Random springs in a harmonic square bilayer: the zero-point energy

Atoms of mass 1 on the infinite square bilayer (one layer directly above the other) have one displacement x each. A site has 4 in-plane bonds and 1 interlayer bond. A bond costs ½K(x_i − x_j)², with K = 1 (in-plane) and 2 (interlayer). Independently, with probability 1/2, each in-plane bond has its stiffness multiplied by 9.
Bound the quantum ground-state energy per atom, e, with ħ = 1.

Bounds and ranges, including those in percent, are rounded outwards (lower ends down, upper ends up). Gaps and other percentages come from the printed bounds.

Let ξ = 1 or 9 be the factor on an in-plane bond's stiffness, so that ξ_k = ⟨ξᵏ⟩ = 5, 41, 365, 3281. With D the force-constant matrix in mass-weighted coordinates, e = ½ tr √D per atom. This is 1.1803 to 1.1804 if every ξ = 1, and 2.9694 to 2.9696 if every ξ = 9. It is jointly concave in the ξ's and, as a trace norm, jointly convex in their square roots. By Jensen's inequality, the uniform crystal with ξ = 5 gives e ≤ 2.265, and that with ξ = 4 = ⟨√ξ⟩² gives e ≥ 2.050. Raising one ξ lowers D^(−1/2), and with it the slope of e in any other, so e is also concave in the probability. Two pure domains thus give e ≥ 1/2 × 1.1803 + 1/2 × 2.9694 ≥ 2.074.

At most μ₀ = 1 mode per atom can have ω > 0. The moments μ_k = tr Dᵏ per atom are sums over closed walks on the springs. Staying on one has the weight K(1/m_i + 1/m_j), and stepping to another at the same atom ±K/m. Using one in-plane bond j times brings a factor ξ_j:
μ₁ = 2 + 4ξ₁ = 22
μ₂ = 8 + 16ξ₁ + 8ξ₂ + 12ξ₁² = 716
μ₃ = 32 + 96ξ₁ + 48ξ₂ + 72ξ₁² + 16ξ₃ + 72ξ₁ξ₂ + 24ξ₁³ = 27880
μ₄ = 128 + 512ξ₁ + 320ξ₂ + 640ξ₁² + 128ξ₃ + 576ξ₁ξ₂ + 192ξ₁³ + 32ξ₄ + 192ξ₁ξ₃ + 108ξ₂² + 312ξ₁²ξ₂ + 32ξ₁⁴ = 1197348

Now 2e sums ω over the modes, and μ_k sums ω²ᵏ. By Hölder's inequality, e ≤ ½√(μ₀μ₁) ≤ 2.3453 and e ≥ ½√(μ₁³/μ₂) ≥ 1.9281. Polynomials that are nonnegative for ω ≥ 0 and have no odd power beyond ω, summed over the modes, do better:
(ω − 3)²(ω − 7)²(ω² + 20ω + 121) = ω⁶ − 137ω⁴ + 9223ω² − 42000ω + 53361 ≥ 0, so 84000e ≤ 53361μ₀ + 9223μ₁ − 137μ₂ + μ₃, or e ≤ 2.2150.
ω(ω − 4)²(ω − 7)²(149ω³ + 3278ω² + 25589ω + 74536) = 149ω⁸ − 20154ω⁶ + 987029ω⁴ − 25852400ω² + 58436224ω ≥ 0, so 116872448e ≥ 25852400μ₁ − 987029μ₂ + 20154μ₃ − 149μ₄, or e ≥ 2.1008.

Such polynomials with n double roots need the moments up to μ_2n, and the best roots are Gauss nodes. The moments are exact, from an expansion in the fluctuations of ξ with the listed number of terms.
n | μ_2n/μ_(2n−1) | terms | e ≥ | e ≤ | gap/upper bound | seconds from n − 1 to n
2 | 42.9 | 132 | 2.104 | 2.210 | 4.8% | 0.003
3 | 47.8 | 1092 | 2.153 | 2.192 | 1.8% | 0.007
4 | 50.8 | 8607 | 2.1696 | 2.1870 | 0.80% | 0.03
5 | 52.8 | 66089 | 2.1758 | 2.1852 | 0.43% | 0.3
6 | 54.2 | 499242 | 2.1786 | 2.1844 | 0.27% | 3
7 | 55.3 | 3729358 | 2.1800 | 2.1839 | 0.18% | 24
In all, 2.1800 ≤ e ≤ 2.1839.

The random mixture lies 5.0% to 5.3% above two pure domains. At other probabilities, with n = 6:
probability | μ₁ | μ₂ | e ≥ | e ≤ | excess over domains
0.1 | 9.2 | 147.68 | 1.3930 | 1.4010 | 2.4% to 3.1%
0.25 | 14 | 332 | 1.7044 | 1.7122 | 4.7% to 5.2%
0.75 | 30 | 1196 | 2.5970 | 2.6011 | 2.9% to 3.2%
0.9 | 34.8 | 1530.08 | 2.8243 | 2.8276 | 1.2% to 1.4%